Density-matrix conditions for 5-aminopentadienal in the Pariser–Parr–Pople model

The molecule is C₅H₇NO, with the SMILES NC=CC=CC=O. Its seven heavy atoms, numbered in that order, have one π orbital each, and the six bonds are 1–2–…–7. The Hamiltonian is H = −t Σ hᵢⱼ + Σ εᵢnᵢ + U Σ nᵢ↑nᵢ↓ + Σ Vᵢⱼ(nᵢ − zᵢ)(nⱼ − zⱼ), where hᵢⱼ = Σσ (c†ᵢσ cⱼσ + h.c.) hops along a bond. Here t = 2.4 eV and U = 11.13 eV. The site energy εᵢ is −10 eV on nitrogen 1, −4 eV on oxygen 7, and 0 elsewhere. The core charge zᵢ is 2 on atom 1, and 1 elsewhere. The geometry is idealized as flat, with bonds of 1.4 Å and 120° angles; 1–2–3–4, 2–3–4–5, 3–4–5–6 and 4–5–6–7 are trans. The last sum has each pair of atoms once. At r Å apart, Vᵢⱼ is the Mataga–Nishimoto form U/(1 + Ur/14.4) rounded to 0.01 eV, which at the shortest distances gives 5.35 eV at 1.40 Å, 3.87 eV at 2.425 Å and 2.88 eV at 3.70 Å.

We bound E₀, the lowest energy of this finite lattice model with eight π electrons and any spin, by minimizing ⟨H⟩ under conditions that every two-electron density matrix obeys. The dual solutions are verified in interval arithmetic.

Bounds are rounded outwards (lower ones down, upper ones up). Gaps, gains and their percentages come from the printed numbers.

The Hückel levels are −10.576, −5.435, −3.807, −1.780, 0.586, 2.752 and 4.260 eV, so eight free electrons close a shell below a gap of 2.366 eV. The best determinant found, which breaks spin symmetry with |n↑ − n↓| up to 0.50, gives E₀ ≤ −22.940 eV and a Lanczos vector of spin 0 over 1225 determinants gives E₀ ≤ −24.310 eV, a correlation energy of 1.370 eV.

Averaged over spin rotations, the one- and two-electron density matrices have 665 distinct entries, which fix ⟨H⟩ and are tied by ⟨Σnᵢ⟩ = 8 and ⟨c†c(Σnᵢ − 8)⟩ = 0. Condition D asks for ⟨A†A⟩ ≥ 0 for every combination A of products cc, which gives blocks of 28 singlet and 21 triplet pairs. Alone, it lets all 28 electron pairs take the ground state of two electrons with the one-body terms divided by 7, after the products of charges are expanded. That energy is at least −6.2394 eV for a singlet and −6.2394 eV for a triplet, so E₀ ≥ 93.64 + 28×(−6.2394) = −81.0632 eV. This puts 4.05 electrons in one orbital.

Q does the same for c†c†, and G for c†c less a constant, with 49 charge and 49 spin operators. T1 and T2 ask for ⟨A†A + AA†⟩ ≥ 0 with A made of ccc or of c†cc, in which three-electron terms cancel; T2 has 343 spin-½ and 147 spin-3/2 operators.

conditions | largest block | seconds | E₀ ≥ | gap/correlation energy
DQ | 28 | 0.5 | −28.162 | 281%
DG | 49 | 1.1 | −24.858 | 40%
DQG | 49 | 1.3 | −24.485 | 13%
DQG + T1 | 112 | 3.1 | −24.349 | 2.8%
DQG + T2 terms within a bond | 49 | 1.4 | −24.485 | 13%
DQG + T2 terms on any two atoms | 133 | 2.4 | −24.403 | 6.8%
DQG + T1 + T2 | 343 | 31 | −24.324 | 1.0%

The optima found violate the missing conditions by these lowest eigenvalues, for A with a unit vector of coefficients over distinct products of spin orbitals.

optimum | Q (singlet, triplet) | G (charge, spin) | T1 (spin ½, 3/2) | T2 (spin ½, 3/2)
D | −3.0, −2.9 | −12, −12 | −3.0, −2.9 | −12, −12
DQ | imposed | −2.0, −1.3 | −0.50, −0.50 | −2.0, −1.3
DG | −0.076, −0.014 | imposed | −0.074, −0.018 | −0.085, −0.038
DQG | imposed | imposed | −0.014, −0.0096 | −0.021, −0.015
DQG + T1 | imposed | imposed | imposed | −0.0032, −0.0030

A most violated T2 operator at the DQG optimum has 5%, 52% and 43% of its weight on one, two and three atoms. Of the 0.161 eV that T1 and T2 gain together, T1 alone brings 84% and T2 within bonds 0%. Taking one block out of DQG lowers its unrounded bound (in eV) by 2.571 for G's charge block, 0.311 for Q's singlets, 0.280 for G's spin block, 0.109 for D's singlets, 0.015 for Q's triplets and 0.001 for D's triplets. Some of the uncertified optimal moments compare with the trial state's as follows.

moment | DQ | DQG | all five | trial state
⟨n₁⟩ | 1.839 | 1.812 | 1.827 | 1.829
⟨n₂⟩ | 1.144 | 1.010 | 1.014 | 1.014
⟨n₃⟩ | 1.016 | 1.071 | 1.078 | 1.079
⟨n₄⟩ | 1.002 | 0.965 | 0.965 | 0.965
⟨n₅⟩ | 1.000 | 1.015 | 1.011 | 1.012
⟨n₁↑n₁↓⟩ | 0.838 | 0.813 | 0.829 | 0.831
⟨n₂↑n₂↓⟩ | 0.144 | 0.160 | 0.164 | 0.165
⟨n₃↑n₃↓⟩ | 0.016 | 0.191 | 0.201 | 0.202
⟨n₄↑n₄↓⟩ | 0.002 | 0.129 | 0.137 | 0.138
⟨n₅↑n₅↓⟩ | 0.000 | 0.152 | 0.159 | 0.160
⟨h₁₂⟩ | 0.695 | 0.831 | 0.805 | 0.802
⟨h₂₃⟩ | 0.096 | 1.407 | 1.446 | 1.454
⟨h₃₄⟩ | 0.010 | 0.921 | 0.877 | 0.868
⟨h₄₅⟩ | 0.0003 | 1.371 | 1.418 | 1.426
⟨h₅₆⟩ | 0.000 | 0.891 | 0.846 | 0.837
⟨S₁·S₂⟩ | 0.000 | −0.058 | −0.052 | −0.051
⟨S₂·S₃⟩ | 0.000 | −0.367 | −0.377 | −0.379
⟨S₃·S₄⟩ | 0.000 | −0.175 | −0.147 | −0.141
⟨S₄·S₅⟩ | 0.000 | −0.367 | −0.376 | −0.379
natural occupation 3 | 1.000 | 1.907 | 1.912 | 1.913
natural occupation 4 | 1.000 | 1.795 | 1.810 | 1.815
natural occupation 5 | 1.000 | 0.211 | 0.195 | 0.190
natural occupation 6 | 1.000 | 0.094 | 0.090 | 0.089

As the electron number N varies, the first three rungs give these lower bounds.

N | best determinant | trial spin | E₀ ≤ | DQ | DG | DQG | last gap/correlation energy
6 | −23.299 | 0 | −24.703 | −30.043 | −25.057 | −24.926 | 16%
7 | −25.636 | 1/2 | −26.821 | −33.951 | −27.574 | −27.196 | 32%
8 | −22.940 | 0 | −24.310 | −28.162 | −24.858 | −24.485 | 13%
9 | −14.968 | 1/2 | −15.862 | −17.301 | −16.707 | −16.129 | 30%
10 | −1.694 | 0 | −2.699 | −3.412 | −3.423 | −2.789 | 9.0%